Order of two Bloch levels at k = (0, 0, 1) in a body-centred tetragonal lattice with space group I4cm

A particle in the infinite continuum has H = −∇² + V, with

V = 0.6 C₁ − 0.6 C₂
C₁ = sin 4z
C₂ = sin 2x sin y cos z − sin x sin 2y cos z

The coordinates are the phases bᵢ·r of the conventional cell's reciprocal basis, so ∇² = ∂x² + ∂y² + 0.25∂z², with energies in units of ħ²b₁²/2m. Reciprocal vectors G = (h, j, l) have integer entries with h + j + l even, and |G|² = h² + j² + 0.25l².

At Bloch vector k = (0, 0, 1), sector A is even under (x, y, z) → (−y, −x, z + π) and (x, −y, z + π). Sector B is even under (−x, y, z + π), and odd under (y, x, z + π). Bound their lowest levels, E_A and E_B, and Δ = E_B − E_A.

Bounds are rounded outwards (lower ones down, upper ones up). Percentages and bounds on Δ come from the printed numbers.

Term by term V ≥ −(0.6×1 + 0.6×2) = −1.8, and subdividing the cell proves V ≥ v = −1.46.

Sector A has symmetrized waves of kinetic energy 1, 2, 2, …, of which six are needed.

function | kinetic energy t | mean square
f₁ = cos x + cos y | 1 | 1
f₂ = cos x sin 4z + cos y sin 4z | 5 | 1/2
f₃ = sin 3x sin y cos z − sin x sin 3y cos z | 10.25 | 1/4
f₄ = sin 3x sin y sin 3z − sin x sin 3y sin 3z | 12.25 | 1/4
f₅ = sin 3x sin y sin 5z − sin x sin 3y sin 5z | 16.25 | 1/4
f₆ = cos x cos 8z + cos y cos 8z | 17 | 1/2

C₁f₁ = f₂
C₂f₁ = (1/2) f₃
Vf₁ = 0.6 f₂ − 0.3 f₃
C₁f₂ = (1/2) f₁ − (1/2) f₆
C₂f₂ = (1/4) f₄ + (1/4) f₅
Vf₂ = 0.3 f₁ − 0.15 f₄ − 0.15 f₅ − 0.3 f₆

So f₁ has energy θ = 1, and squared couplings (after normalization) w₂ = 0.6²/2 = 0.18 and w₃ = 0.3²/4 = 0.0225. Orthogonal to f₁ and f₂, H ≥ t + v ≥ 2 − 1.46 = 0.54. So E = 0.539 is a lower bound if the Schur complement of H − E on f₁ and f₂ is nonnegative. Each other function lowers that by at most the product of its couplings over t + v − E, which leaves [[a, b], [b, c]], with
a = 0.461 − 0.0225/8.251 ≥ 0.4582
c = 2.2305 − 0.005625/10.251 − 0.005625/14.251 − 0.045/15.001 ≥ 2.2265
b = 0.3
As a > 0 and ac ≥ b², E_A ≥ 0.539. From above, f₁ + u f₂ has energy (1 + 0.6 u + 2.5 u²)/(1 + 0.5 u²), and u = −0.15 gives E_A ≤ 0.956.

Sector B starts at t = 1, 2, 2, …, of which twelve are needed.

function | t | mean square
g₁ = cos x − cos y | 1 | 1
g₂ = sin x sin y cos z | 2.25 | 1/8
g₃ = sin x sin y sin 3z | 4.25 | 1/8
g₄ = cos x sin 4z − cos y sin 4z | 5 | 1/2
g₅ = sin 2x sin 2y cos z | 8.25 | 1/8
g₆ = sin x sin y sin 5z | 8.25 | 1/8
g₇ = sin 3x sin y cos z + sin x sin 3y cos z | 10.25 | 1/4
g₈ = sin 2x sin 2y sin 3z | 10.25 | 1/8
g₉ = sin 3x sin y sin 3z + sin x sin 3y sin 3z | 12.25 | 1/4
g₁₀ = sin 2x sin 2y sin 5z | 14.25 | 1/8
g₁₁ = sin 3x sin y sin 5z + sin x sin 3y sin 5z | 16.25 | 1/4
g₁₂ = cos x cos 8z − cos y cos 8z | 17 | 1/2

C₁g₁ = g₄
C₂g₁ = g₂ − g₅ + (1/2) g₇
Vg₁ = −0.6 g₂ + 0.6 g₄ + 0.6 g₅ − 0.3 g₇
C₁g₄ = (1/2) g₁ − (1/2) g₁₂
C₂g₄ = (1/2) g₃ + (1/2) g₆ − (1/2) g₈ + (1/4) g₉ − (1/2) g₁₀ + (1/4) g₁₁
Vg₄ = 0.3 g₁ − 0.3 g₃ − 0.3 g₆ + 0.3 g₈ − 0.15 g₉ + 0.3 g₁₀ − 0.15 g₁₁ − 0.3 g₁₂

Here θ = 1, and w₂ = 0.6²/8 = 0.045, w₄ = 0.6²/2 = 0.18, w₅ = 0.6²/8 = 0.045 and w₇ = 0.3²/4 = 0.0225. Keeping g₁ and g₄, with E = 0.539 below 2 − 1.46:
a = 0.461 − 0.045/0.251 − 0.045/6.251 − 0.0225/8.251 ≥ 0.2717
c = 2.2305 − 0.01125/2.251 − 0.01125/6.251 − 0.01125/8.251 − 0.005625/10.251 − 0.01125/12.251 − 0.005625/14.251 − 0.045/15.001 ≥ 2.2174
b = 0.3
As a > 0 and ac ≥ b², E_B ≥ 0.539. From above, g₁ + u g₄ has energy (1 + 0.6 u + 2.5 u²)/(1 + 0.5 u²), and u = −0.15 gives E_B ≤ 0.956.

So far −0.417 ≤ Δ ≤ 0.417, which leaves the order open. Now let P project on a sector's n functions of least kinetic energy, listed above or not. Ritz's upper bound ignores the rest. Schur's lower bound keeps the couplings to them, but lowers V to −1.46 among them. Aronszajn's lowers W = V + 1.46 ≥ 0 to WP(PWP)⁻¹PW, and also bounds the second level, which Temple's inequality needs.

sector | n | Ritz (upper) | Schur | Aronszajn | Temple | (upper − best lower)/splitting | time
A | 1 | 1.00 | 0.53 | 0.53 | no bound | 1097% | 4 ms
A | 3 | 1.000 | 0.928 | 0.931 | 0.704 | 161% | 4 ms
A | 8 | 0.9555 | 0.9525 | 0.9525 | 0.9232 | 7.0% | 5 ms
A | 19 | 0.953072 | 0.952984 | 0.952985 | 0.951355 | 0.20% | 6 ms
A | 43 | 0.95299330 | 0.95299250 | 0.95299250 | 0.95296747 | 0.0019% | 10 ms
B | 1 | 1.00 | 0.53 | 0.53 | no bound | 1097% | 4 ms
B | 3 | 1.00 | 0.62 | 0.66 | no bound | 794% | 5 ms
B | 7 | 0.964 | 0.885 | 0.889 | 0.581 | 175% | 5 ms
B | 16 | 0.9133 | 0.9096 | 0.9096 | 0.8725 | 8.6% | 6 ms
B | 36 | 0.91029 | 0.91013 | 0.91014 | 0.90747 | 0.35% | 12 ms
B | 85 | 0.91015342 | 0.91015304 | 0.91015304 | 0.91013973 | 0.00089% | 19 ms

Hence −0.04284026 ≤ Δ ≤ −0.04283908, and B is lower. Among all the levels at this k (uncertified), E_A is band 6 and E_B is band 3.

First-order perturbation theory gives Δ = 0, missing the splitting. Second order gives 1 − 0.18/4 − 0.0225/9.25 ≈ 0.95257 for A, which is provably too low, by about 0.99% of |Δ|. For B it gives 1 − 0.045/1.25 − 0.18/4 − 0.045/7.25 − 0.0225/9.25 ≈ 0.91036, which is provably too high, by about 0.48% of |Δ|.

Against E_B ≈ 0.9102, at n = 7 the Ritz value, 0.9636, is 0.0534 too high and the Schur bound, 0.8850, is 0.0252 too low. The omitted part of the state has mean kinetic energy 5.4 and mean potential −0.1 (uncertified), where the bound assumes −1.46. Giving every omitted function the least of their kinetic energies, 5, makes the Schur bound 0.8689, which multiplies its error by 1.6. Using the floor −1.8 instead makes the Schur bound 0.8749, which multiplies its error by 1.4.